Choosing moments to bound the energy of a C₁₂H₁₂ non-Kekulé diradical with one hexagon in the Pariser–Parr–Pople model

The molecule is C₁₂H₁₂, with the SMILES [CH2]C=CC([CH2])=Cc1ccccc1. Its 12 carbons, numbered in that order, have one π orbital each, and the 12 bonds are 1–2–3–4–5, 6–7–…–12, 4–6 and 7–12. The Hamiltonian is H = −t Σ hᵢⱼ + U Σ nᵢ↑nᵢ↓ + Σ Vᵢⱼ(nᵢ − 1)(nⱼ − 1), where hᵢⱼ = Σσ (c†ᵢσ cⱼσ + h.c.) hops along a bond. Here t = 2.4 eV and U = 11.26 eV. The geometry is idealized as flat, with bonds of 1.4 Å, regular rings, radial bonds from the rings and 120° angles in the chains; 1–2–3–4, 2–3–4–6, 3–4–6–7 and 4–6–7–12 are trans. The last sum has each pair of atoms once. At r Å apart, Vᵢⱼ is Ohno's form U/√(1 + (Ur/14.4)²) rounded to 0.01 eV, which at the shortest distances gives 7.59 eV at 1.40 Å, 5.25 eV at 2.425 Å and 4.68 eV at 2.80 Å.

E₀ is the lowest energy of this finite lattice model with 12 π electrons. Which of 11 families of constraints raise a lower bound on it most cheaply?

Bounds are rounded outwards (lower ones down, upper ones up). Unless stated otherwise, gaps and percentages come from the printed numbers.

The Hückel levels are ±5.259, ±4.455, ±3.178, ±2.400 (twice) and 0 (twice) eV, so 12 free electrons leave an open shell, with two in the two orbitals at 0 eV, at a total of −35.38 eV. With the interaction, the best determinant found, with Sᶻ = 1, gives E₀ ≤ −24.183 eV, and a Lanczos vector of spin 1 over 853,776 determinants gives E₀ ≤ −25.497 eV. Their difference, 1.314 eV, serves as the correlation energy.

A ground state makes the matrix ⟨A†B⟩ positive semidefinite for A, B in any list of operators, and has ⟨A†(Σnᵢ − 12)⟩ = 0, so the least ⟨H⟩ under these conditions is a lower bound. The first list has 1, cᵢσ, nᵢ, nᵢ↑nᵢ↓, cᵢ↑cᵢ↓, the spins Sᵢ and their adjoints. Averaging over spin rotations and particle–hole conjugation leaves 311 unknown moments, and the bound is −35.383 eV, which up to rounding is no better than dropping the interaction. No state has the optimal moments found. They make atom 2 empty, single and double with probabilities p₀ = 0.000, p₁ = 1.000 and p₂ = 0.000, for which Cauchy–Schwarz limits √(⟨h₁₂⟩² + ⟨h₂₃⟩²) to √(8p₁)(√p₀ + √p₂) = 0.00, yet they have √(1.537² + 1.211²) = 1.96.

At atom 4 the equations of motion are
  [c₄↑, H] = −2.4c₃↑ − 2.4c₅↑ − 2.4c₆↑ + 11.26n₄↓c₄↑ + φc₄↑,
  [n₄↓c₄↑, H] = 11.26n₄↓c₄↑ + φn₄↓c₄↑ − 2.4(n₄↓c₃↑ − S⁻₄c₃↓ + c†₃↓c₄↑c₄↓) − 2.4(n₄↓c₅↑ − S⁻₄c₅↓ + c†₅↓c₄↑c₄↓) − 2.4(n₄↓c₆↑ − S⁻₄c₆↓ + c†₆↓c₄↑c₄↓),
where φ = 7.59(n₃ − 1) + 7.59(n₅ − 1) + 7.59(n₆ − 1) + 5.25(n₂ − 1) + … is the potential of the other atoms.
They suggest some of these 11 candidates, each taken together with adjoints, spin-rotated images and i ↔ j:
- Hubbard operators: nᵢ↓cᵢ↑ on the 12 atoms
- hops: Σσ c†ᵢσ cⱼσ on the 12 bonds
- singlet pairs: cᵢ↑cⱼ↓ − cᵢ↓cⱼ↑ on the 12 bonds
- spin-dressed electrons: Sᶻᵢcⱼ↑ + S⁻ᵢcⱼ↓ on the 12 bonds
- pair-dressed holes: c†ⱼ↓cᵢ↑cᵢ↓ on the 12 bonds
- assisted hops: Σσ (nᵢ,−σ − ½)c†ᵢσ cⱼσ on the 12 bonds
- distant spin dressings: Sᶻᵢcₖ↑ + S⁻ᵢcₖ↓ on the 14 pairs i, k two bonds apart
- distant charge dressings: nᵢcₖ↑ on the 14 pairs i, k two bonds apart
- two-site density matrices: ρ ⪰ 0 on the 12 bonds
- three-site density matrices: ρ ⪰ 0 on the 14 connected triples
- stationarity conditions: ⟨[H, A†B]⟩ = 0, true of any eigenstate, for A and B of the form cᵢ↑ or nᵢ↓cᵢ↑

Each round tries every candidate left. The table gives the share of the remaining gap that it closes, and in brackets the moments that it adds. Of those that close at least 2% and a third of the round's largest share, the best per added moment is kept. A row ends when its family is kept. We stop after six rounds. Figures for sets whose bounds aren't printed use unrounded values.

candidate | round 1 | round 2 | round 3 | round 4 | round 5 | round 6
Hubbard operators | 49% (97) | 40% (85)
hops | 40% (252) | 35% (252) | 31% (252)
singlet pairs | 26% (66) | 11% (66) | 0% (66) | 0% (66) | 8% (52) | 2% (52)
spin-dressed electrons | 0% (250) | 27% (238) | 26% (358) | 53% (358)
pair-dressed holes | 26% (224) | 13% (224) | 4% (344) | 9% (330) | 31% (552) | 15% (496)
assisted hops | 25% (752) | 20% (740) | 10% (740) | 15% (726) | 12% (712) | 10% (600)
distant spin dressings | 0% (305) | 7% (305) | 8% (437) | 28% (437) | 25% (689) | 3% (689)
distant charge dressings | 0% (305) | 5% (305) | 27% (437) | 18% (437) | 9% (715) | 6% (659)
two-site density matrices | 19% (12)
three-site density matrices | 54% (516) | 43% (504) | 33% (476) | 49% (420) | 52% (350)
stationarity conditions | 0% (132) | 0% (132) | 0% (132) | 0% (132) | 0% (132) | 0% (132)

round | added | moments | largest block | seconds for the kept set | E₀ ≥ | gap/correlation energy
1 | two-site density matrices | 323 | 13 | 0.3 | −33.457 | 606%
2 | Hubbard operators | 408 | 24 | 0.3 | −30.311 | 366%
3 | hops | 660 | 25 | 0.8 | −28.804 | 252%
4 | spin-dressed electrons | 1018 | 48 | 1.7 | −27.055 | 119%
5 | three-site density matrices | 1368 | 48 | 3.6 | −26.248 | 57%
6 | pair-dressed holes | 1864 | 72 | 5.3 | −26.138 | 49%

The spin-dressed electrons work together with the two-site density matrices: they raise the bound by under 0.001 eV in round 1, but by 2.176 eV in round 2. Once the three-site density matrices are in, the gain from pair-dressed holes falls from 0.486 eV to 0.110 eV. Leaving one family out of the final set multiplies its gap by 1.00 (two-site density matrices), 1.04 (Hubbard operators), 3.5 (hops), 2.5 (spin-dressed electrons), 1.67 (three-site density matrices) and 1.17 (pair-dressed holes).

Here are some uncertified moments of the optima found, beside the trial state's. Spin correlations are left out where the energy needn't fix them yet.

moment | round 1 | round 2 | round 6 | trial state
⟨n₁↑n₁↓⟩ | 0.075 | 0.100 | 0.127 | 0.131
⟨n₂↑n₂↓⟩ | 0.085 | 0.193 | 0.183 | 0.188
⟨n₃↑n₃↓⟩ | 0.063 | 0.139 | 0.150 | 0.148
⟨n₄↑n₄↓⟩ | 0.060 | 0.208 | 0.199 | 0.204
⟨n₅↑n₅↓⟩ | 0.052 | 0.087 | 0.110 | 0.111
⟨h₁₂⟩ | 1.412 | 1.421 | 1.427 | 1.470
⟨h₂₃⟩ | 1.297 | 1.257 | 1.145 | 1.103
⟨h₃₄⟩ | 1.080 | 0.968 | 0.956 | 0.914
⟨h₄₅⟩ | 1.217 | 1.256 | 1.208 | 1.235
⟨h₄₆⟩ | 1.056 | 1.072 | 1.023 | 1.020
⟨S₁·S₂⟩ | – | – | −0.332 | −0.345
⟨S₂·S₃⟩ | – | – | −0.229 | −0.207
⟨S₃·S₄⟩ | – | – | −0.170 | −0.146
⟨S₄·S₅⟩ | – | – | −0.246 | −0.253

The mean occupations per one-electron orbital, each rounded on its own, are:

level | round 1 | round 2 | round 6 | trial state
−5.259 | 1.998 | 1.995 | 1.977 | 1.978
−4.455 | 1.995 | 1.991 | 1.966 | 1.965
−3.178 | 1.998 | 1.982 | 1.945 | 1.934
−2.400 | 1.998 | 1.973 | 1.920 | 1.923
0.000 | 1.000 | 1.000 | 1.000 | 1.000
2.400 | 0.002 | 0.027 | 0.080 | 0.077
3.178 | 0.002 | 0.018 | 0.055 | 0.066
4.455 | 0.005 | 0.009 | 0.034 | 0.035
5.259 | 0.002 | 0.005 | 0.023 | 0.022

With the multipliers checked in interval arithmetic, the families kept give −26.138 ≤ E₀ ≤ −25.497 eV. For the plain Hubbard model on the same graph, in units of t, here is the bracket with the first list and Hubbard operators, and the share of it that one more family closes.

model | Hubbard, U = 1t | Hubbard, U = 2t | Hubbard, U = 4t
E₀ ≤ | −12.139 | −9.957 | −6.821
E₀ ≥ | −12.475 | −10.643 | −8.010
hops | 0% | 0% | 0%
singlet pairs | 0% | 0% | 0%
spin-dressed electrons | 64% | 62% | 55%
pair-dressed holes | 10% | 9% | 7%
assisted hops | 0% | 0% | 0%
distant spin dressings | 48% | 38% | 27%
distant charge dressings | 14% | 8% | 3%
two-site density matrices | 0% | 0% | 0%
three-site density matrices | 19% | 21% | 26%
stationarity conditions | 0% | 0% | 0%